A local energy with a node for a well between two plateaus

(a) A particle on the line has H = −d²/dx² + V with V = (1/4) tanh⁴x + tanh³x + 36 tanh²x (ħ²/2m = 1). E₀ < E₁ < … are its levels. Bound the excited level E₁.
(b) As in (a), with V = 9 tanh⁴x + tanh³x + 36 tanh²x.

Bounds are rounded outwards (lower ones down, upper ones up). Gaps and percentages come from the rounded numbers as printed.

(a) Put t = tanh x ∈ (−1, 1), so that t′ = 1 − t² and V = t⁴/4 + t³ + 36t², which tends to 141/4 on the left and 149/4 on the right.

Let ξ = P exp(−∫W dx) have one node. States that vanish at ξ's node form a subspace of codimension one, on which Barta's argument works on each side, so E₁ ≥ inf U with U = Hξ/ξ = V + W′ − W² + (2WP′ − P″)/P. W is chosen to cancel the pole, and primes mean d/dx.

Take P = t + 1/125 and W = 9t/2 + 11/250. Then
  2WP′ − P″ = −11t³ − 11t²/125 + 11t + 11/125 = (11 − 11t²)(t + 1/125)
  V + W′ − W² = t⁴/4 + t³ + 45t²/4 − 99t/250 + 281129/62500
  U = t⁴/4 + t³ + t²/4 − 99t/250 + 968629/62500
  U − 769/50 = t⁴/4 + t³ + t²/4 − 99t/250 + 7379/62500 = (t + 1)[(t − 3/10)²(t/4 + 9/10) + (7t/400 + 23/1000)] + 879/62500 ≥ 0
so E₁ ≥ 769/50 = 15.38.

Upper bound. The eigenvalues of H on any two-dimensional subspace, its Ritz values, lie above E₀ and E₁ in turn. Take φ = (sech x)^(9/2) and the orthogonal χ = tφ. Matrix elements are taken as (g, Hh) = ∫(g′h′ + Vgh). Averaging over the normalized φ², (n + 9)⟨tⁿ⁺¹⟩ = n⟨tⁿ⁻¹⟩, so ⟨t⟩ = 0, ⟨t²⟩ = 1/10, ⟨t³⟩ = 0, ⟨t⁴⟩ = 1/40, ⟨t⁵⟩ = 0 and ⟨t⁶⟩ = 1/112. Then
  (φ, Hφ) = ⟨t⁴/4 + t³ + 225t²/4⟩ = 1/160 + 45/8 = 901/160
  (φ, Hχ) = ⟨t⁵/4 + t⁴ + 243t³/4 − 9t/2⟩ = 1/40
  (χ, Hχ) = ⟨t⁶/4 + t⁵ + 265t⁴/4 − 11t² + 1⟩ = 1/448 + 53/32 − 11/10 + 1 = 3491/2240
  ‖χ‖² = ⟨t²⟩ = 1/10
The Ritz values solve (E − 901/160)(E − 3491/224) = 1/160, so E₀ ≤ 11881/1120 − √((2787/560)² + 1/160) < 5.6307 and E₁ ≤ 11881/1120 + √((2787/560)² + 1/160) < 15.5855.

So 15.3800 ≤ E₁ ≤ 15.5855, a gap of 2.0% of the spacing E₁ − E₀ (10.1). Numerically (uncertified) E₁ ≈ 15.58089. On the same scale the lower bound misses it by 2.0%, and the upper by 0.046%.

(b) Put t = tanh x ∈ (−1, 1), so that t′ = 1 − t² and V = 9t⁴ + t³ + 36t², which tends to 44 on the left and 46 on the right.

Take P = t + 1/200 and W = 29t/6 + 7/240. Then
  2WP′ − P″ = −35t³/3 − 7t²/120 + 35t/3 + 7/120 = (35/3 − 35t²/3)(t + 1/200)
  V + W′ − W² = 9t⁴ + t³ + 281t²/36 − 203t/720 + 278351/57600
  U = 9t⁴ + t³ − 139t²/36 − 203t/720 + 950351/57600
  U − 481/30 = (t + 1/2)²[9(t − 4/9)² + 25/1332] + (41/444)(t − 17/40)² ≥ 0
so E₁ ≥ 481/30 > 16.0333.

Upper bound. Take φ = sech⁵x and the orthogonal χ = tφ. Averaging over the normalized φ², (n + 10)⟨tⁿ⁺¹⟩ = n⟨tⁿ⁻¹⟩, so ⟨t⟩ = 0, ⟨t²⟩ = 1/11, ⟨t³⟩ = 0, ⟨t⁴⟩ = 3/143, ⟨t⁵⟩ = 0 and ⟨t⁶⟩ = 1/143. Then
  (φ, Hφ) = ⟨9t⁴ + t³ + 61t²⟩ = 27/143 + 61/11 = 820/143
  (φ, Hχ) = ⟨9t⁵ + t⁴ + 66t³ − 5t⟩ = 3/143
  (χ, Hχ) = ⟨9t⁶ + t⁵ + 72t⁴ − 12t² + 1⟩ = 9/143 + 216/143 − 12/11 + 1 = 212/143
  ‖χ‖² = ⟨t²⟩ = 1/11
The Ritz values solve (E − 820/143)(E − 212/13) = 9/1859, so E₀ ≤ 1576/143 − √((756/143)² + 9/1859) < 5.7339 and E₁ ≤ 1576/143 + √((756/143)² + 9/1859) < 16.3082.

So 16.0333 ≤ E₁ ≤ 16.3082, a gap of 2.6% of the spacing E₁ − E₀ (10.6). Numerically (uncertified) E₁ ≈ 16.30278. On the same scale the lower bound misses it by 2.5%, and the upper by 0.051%.